Certified bond orders and spin densities of an acyclic C₁₂H₁₄ non-Kekulé diradical in the Hubbard model

The molecule is C₁₂H₁₄, with the SMILES [CH2]C([CH2])=C(C=C)C=C(C=C)C=C. Its 12 carbons, numbered in that order, have one π orbital each, and the 11 bonds are 1–2–3, 4–5–6, 7–8–9–10, 11–12, 2–4, 4–7 and 8–11. The Hamiltonian is H = −t Σ hᵢⱼ + U Σ nᵢ↑nᵢ↓, where hᵢⱼ = Σσ (c†ᵢσ cⱼσ + h.c.) hops along a bond. Here t = 1 and U = 2, so energies are in units of t.

Consider the lowest state of this finite lattice model with 12 π electrons and total spin S = Sᶻ = 1, or the equal mixture if there are several. We bound its expectation values of 12 local operators X, such as h₉,₁₀, Sᶻ₁, n₁↑n₁↓ and S₉·S₁₀. A bond's order is ⟨hᵢⱼ⟩/2.

Bounds are rounded outwards (lower ones down, upper ones up). Ratios and percentages come from the printed numbers.

The Hückel levels are ±2.187, ±1.813, ±1.203, ±1, ±0.695 and 0 (twice), so 12 free electrons leave an open shell, with two in the two orbitals at 0. A Lanczos vector of spin 1 over 627,264 determinants shows that the lowest triplet has ⟨H⟩ ≤ −9.1475, against −8.4174 for the best determinant found, a correlation energy of 0.7301. So that triplet's ⟨X⟩ lies between the least and greatest values over all moments that obey its ceiling on ⟨H⟩, make ⟨A†B⟩ a positive semidefinite matrix, and have ⟨A†Z⟩ = 0 for Z = Σnᵢ − 12 and the total Sᶻ − 1 and S⁺. They are also invariant under particle–hole conjugation and the four permutations of the atoms that preserve H. A and B run over 1, cᵢσ, nᵢ, nᵢ↑nᵢ↓, cᵢ↑cᵢ↓ and the spins Sᵢ and the families below, together with adjoints, spin-rotated images and i ↔ j.

level | added | moments | ⟨H⟩ ≥ | room under the ceiling | room/correlation energy | seconds for all X
1 | nᵢ↓cᵢ↑ on the 12 atoms | 452 | −9.5503 | 0.4028 | 55% | 4.0
2 | Sᶻᵢcⱼ↑ + S⁻ᵢcⱼ↓ on the 11 bonds | 831 | −9.3052 | 0.1577 | 22% | 16
3 | Sᶻᵢcₖ↑ + S⁻ᵢcₖ↓ on the 13 pairs i, k two bonds apart | 1540 | −9.2458 | 0.0983 | 13% | 64
4 | stationarity conditions, ⟨[H, A†B]⟩ = 0, true of any eigenstate, for A and B of the form cᵢ↑ or nᵢ↓cᵢ↑ | 1648 | −9.2446 | 0.0971 | 13% | 91

Each end of each interval on ⟨X⟩ has its own verified certificate.

X | free electrons | level 1 | level 2 | level 3 | level 4 | symmetry-averaged trial state
h₁₂ | 1.289 | [0.63, 1.41] | [0.85, 1.36] | [0.934, 1.325] | [1.005, 1.263] | 1.179
h₂₄ | 0.776 | [0.02, 1.49] | [0.32, 1.28] | [0.415, 1.179] | [0.579, 1.000] | 0.789
h₄₅ | 0.966 | [0.11, 1.66] | [0.40, 1.43] | [0.495, 1.325] | [0.650, 1.174] | 0.898
h₄₇ | 1.275 | [0.20, 1.75] | [0.58, 1.60] | [0.722, 1.530] | [0.832, 1.426] | 1.173
h₉,₁₀ | 1.711 | [0.86, 1.88] | [1.17, 1.80] | [1.271, 1.759] | [1.341, 1.713] | 1.573
h₉,₁₀ − h₂₄ | 0.935 | [−0.21, 1.58] | [0.16, 1.29] | [0.296, 1.184] | [0.484, 1.015] | 0.784
Sᶻ₁ | 0.273 | [−0.11, 0.46] | [0.12, 0.42] | [0.190, 0.399] | [0.209, 0.367] | 0.320
Sᶻ₂ | 0.000 | [−0.28, 0.28] | [−0.25, 0.15] | [−0.223, 0.094] | [−0.148, 0.019] | −0.081
n₁↑n₁↓ | 0.176 | [0.017, 0.216] | [0.047, 0.167] | [0.058, 0.153] | [0.070, 0.135] | 0.103
n₂↑n₂↓ | 0.250 | [0.06, 0.35] | [0.110, 0.266] | [0.126, 0.247] | [0.132, 0.243] | 0.186
S₂·S₄ | −0.056 | [−0.63, 0.63] | [−0.33, 0.07] | [−0.256, 0.025] | [−0.239, 0.016] | −0.098
S₉·S₁₀ | −0.275 | [−0.66, 0.66] | [−0.54, −0.26] | [−0.507, −0.294] | [−0.475, −0.309] | −0.416

Level 2 proves that bond 9–10 has a higher order than 2–4 and that the interaction lowers ⟨n₁↑n₁↓⟩. Level 3 proves that the interaction lowers ⟨S₉·S₁₀⟩. No level proves that the spin density on atom 2 is negative, as in the trial state. Subtracting level 4's intervals of h₉,₁₀ and h₂₄ would give [0.341, 1.134], 1.49 times as wide as bounding the difference itself. Stationarity narrows the intervals by 8% for n₂↑n₂↓ up to 47% for Sᶻ₂.

A worse trial state raises the ceiling. At level 3 the interval for h₂₄ then grows like this:

ceiling raised by | room | interval | width/√room
0 | 0.0983 | [0.415, 1.179] | 2.4
0.1 | 0.1983 | [0.247, 1.323] | 2.4
0.3 | 0.3983 | [0.010, 1.510] | 2.4
1 | 1.0983 | [−0.524, 1.838] | 2.3

From the first row to the third, the width goes as the room to the power 0.48, near the ½ expected if the least energy at fixed ⟨X⟩ is quadratic in ⟨X⟩.